Testing the pair occupations of four fermion modes

Let pᵢ = ⟨nᵢ⟩ and pᵢⱼ = ⟨nᵢnⱼ⟩, in percent. Does any state, with any mixture of particle numbers, have these values?
  (a) p₁ = 50, p₂ = 30, p₃ = 80, p₄ = 70, p₁₂ = 20, p₁₃ = 50, p₁₄ = 45, p₂₃ = 20, p₂₄ = 15, p₃₄ = 60
  (b) p₁ = 72, p₂ = 48, p₃ = 54, p₄ = 22, p₁₂ = 38, p₁₃ = 44, p₁₄ = 12, p₂₃ = 38, p₂₄ = 22, p₃₄ = 22
  (c) p₁ = 35, p₂ = 70, p₃ = 50, p₄ = 65, p₁₂ = 20, p₁₃ = 30, p₁₄ = 30, p₂₃ = 25, p₂₄ = 35, p₃₄ = 25
  (d) p₁ = 55, p₂ = 50, p₃ = 45, p₄ = 65, p₁₂ = 40, p₁₃ = 20, p₁₄ = 30, p₂₃ = 25, p₂₄ = 40, p₃₄ = 15

(a) A two-body density matrix must obey the N-representability conditions D, G and Q. Their diagonal parts say that a pair's four outcomes have nonnegative probabilities, pᵢⱼ, pᵢ − pᵢⱼ, pⱼ − pᵢⱼ and 100 − pᵢ − pⱼ + pᵢⱼ:
modes | both | first only | second only | neither
1 2 | 20 | 30 | 10 | 40
1 3 | 50 | 0 | 30 | 20
1 4 | 45 | 5 | 25 | 25
2 3 | 20 | 10 | 60 | 10
2 4 | 15 | 15 | 55 | 15
3 4 | 60 | 20 | 10 | 10
For three modes, the unknown ⟨nᵢnⱼnₖ⟩ cancels between opposite outcomes. All three agree with probability 100 − pᵢ − pⱼ − pₖ + pᵢⱼ + pᵢₖ + pⱼₖ (the T1 condition), and i alone differs with pᵢ − pᵢⱼ − pᵢₖ + pⱼₖ (T2):
modes | agree | each alone differs
1 2 3 | 30 | 0, 40, 30
1 2 4 | 30 | 0, 40, 30
1 3 4 | 55 | 15, 15, 15
2 3 4 | 15 | 55, 15, 15

All pass, and a mixture of occupations has these values: 10% 0001, 15% 0010, 15% 0011, 10% 0100, 30% 1011, 5% 1110, 15% 1111.

(b) For pairs:
modes | both | first only | second only | neither
1 2 | 38 | 34 | 10 | 18
1 3 | 44 | 28 | 10 | 18
1 4 | 12 | 60 | 10 | 18
2 3 | 38 | 10 | 16 | 36
2 4 | 22 | 26 | 0 | 52
3 4 | 22 | 32 | 0 | 46
For triples:
modes | agree | each alone differs
1 2 3 | 46 | 28, 16, 10
1 2 4 | 30 | 44, 0, 26
1 3 4 | 30 | 38, 0, 32
2 3 4 | 58 | 10, 16, 16

All pass, and a mixture of occupations has these values: 18% 0000, 10% 0111, 18% 1000, 16% 1010, 10% 1100, 16% 1110, 12% 1111.

(c) For pairs:
modes | both | first only | second only | neither
1 2 | 20 | 15 | 50 | 15
1 3 | 30 | 5 | 20 | 45
1 4 | 30 | 5 | 35 | 30
2 3 | 25 | 45 | 25 | 5
2 4 | 35 | 35 | 30 | 0
3 4 | 25 | 25 | 40 | 10
For triples:
modes | agree | each alone differs
1 2 3 | 20 | 10, 55, 15
1 2 4 | 15 | 20, 45, 20
1 3 4 | 35 | 0, 25, 40
2 3 4 | 0 | 35, 35, 30

All pass. But X = −n₁ + n₂ + n₃ + n₄ − 1 is a whole number, so X(X − 1)/2 ≥ 0. As n² = n, its mean in percent would be
  100 + 2p₁ − p₂ − p₃ − p₄ − p₁₂ − p₁₃ − p₁₄ + p₂₃ + p₂₄ + p₃₄ = 100 + 70 − 70 − 50 − 65 − 20 − 30 − 30 + 25 + 35 + 25 = −10,
so no state has these values.

(d) For pairs:
modes | both | first only | second only | neither
1 2 | 40 | 15 | 10 | 35
1 3 | 20 | 35 | 25 | 20
1 4 | 30 | 25 | 35 | 10
2 3 | 25 | 25 | 20 | 30
2 4 | 40 | 10 | 25 | 25
3 4 | 15 | 30 | 50 | 5
For triples:
modes | agree | each alone differs
1 2 3 | 35 | 20, 5, 40
1 2 4 | 40 | 25, 0, 35
1 3 4 | 0 | 20, 40, 40
2 3 4 | 20 | 0, 45, 35

All pass. But X = n₁ − n₂ + n₃ + n₄ − 1 is a whole number, so X(X − 1)/2 ≥ 0. Its mean in percent would be
  100 − p₁ + 2p₂ − p₃ − p₄ − p₁₂ + p₁₃ + p₁₄ − p₂₃ − p₂₄ + p₃₄ = 100 − 55 + 100 − 45 − 65 − 40 + 20 + 30 − 25 − 40 + 15 = −5,
so no state has these values.